An electron outside a charged metal sphere

The sphere has radius a = 30 and charge 2, and the electron has ℓ = 0. At height z, with the centrifugal term included, v = 0.25/z − 0.25/(z + 60) − 15/(z + 30)² + 2/(z + 30). In atomic units H = −½ d²/dz² + V on the continuum z > 0, with a hard wall at 0 and V = −v. Enclose E, the lowest level.

Bounds are rounded outwards (lower ones down, upper ones up). Gaps and percentages come from the printed numbers.

Near 0, v ≈ 0.25/z + 11/240, and far out v ≈ 2/(z + 30) + 13500/(z + 30)⁴.

The positive function ψ = z (z + 34)^(4.08) exp(−0.37z) has
  Hψ/ψ = V − 0.06845 + 0.25/z + 1.6296/(z + 34) − 6.2832/(z + 34)².
Interval arithmetic shows that this exceeds −0.0721 everywhere, so by Barta's theorem E does too.
Some values, each from the unrounded v:
z | z·v | V | Hψ/ψ
0.2 | 0.259 | −1.30 | −0.0718
0.6 | 0.277 | −0.462 | −0.0718
1 | 0.295 | −0.295 | −0.0718
3 | 0.379 | −0.126 | −0.0719
4 | 0.418 | −0.104 | −0.0719
6 | 0.491 | −0.0819 | −0.0718
8 | 0.559 | −0.0698 | −0.0718
10 | 0.621 | −0.0621 | −0.0717
30 | 1.04 | −0.0347 | −0.0709

Temple's E ≥ ⟨H⟩ − variance/(ρ − ⟨H⟩) needs a floor ρ under all but one level. Counting nodes in a staircase below V gives ρ = −0.0398. The trial φ = z (1 + 0.06z)exp(−0.31z) has Hφ = z (−0.02585 − 0.002883z)exp(−0.31z) + (V + 0.25/z)φ, so ⟨H⟩ ≈ 0.034937 − 0.106744 = −0.071807, the first term being kinetic, with variance 2.03e-7. Subtracting 2.03e-7/0.0320 gives E ≥ −0.07182.

Lehmann's and Ritz's bounds from z (1 + (α − 0.25)z)exp(−αz), with a geometric sequence of α chosen afresh in each row. The moments (uncertified) are Ritz's, and the variance is that of the mixture with the highest Temple bound. Gaps are relative to the binding at the best upper bound.
functions | first α | ratio | ⟨z⟩ | ⟨v⟩ | variance | lower | upper | gap/binding | seconds, given the α
1 | 0.31 | – | 5.61 | 0.107 | 2.0e-7 | −0.0718131 | −0.0718066 | 9.1e-5 | 0.01
2 | 0.33 | 1.2 | 5.53 | 0.107 | 3.2e-9 | −0.071812515 | −0.071812431 | 1.2e-6 | 0.01
3 | 0.24 | 1.3 | 5.53 | 0.107 | 3.2e-10 | −0.0718124545 | −0.0718124480 | 9.1e-8 | 0.02

So −0.0718124545 ≤ E ≤ −0.0718124480. Half of the variance comes from z < 13 with one function, and from z < 23 with 3. Relative to the binding energy, the earlier lower bound falls short of the best upper one by 0.40% (Barta). The state is bound by about 1950 meV, 0.29 nm above the wall on average.

Some low levels:
level | lower | upper
1 | −0.071813 | −0.071812
2 | −0.039272 | −0.039271
3 | −0.027979 | −0.027978
4 | −0.021575 | −0.021574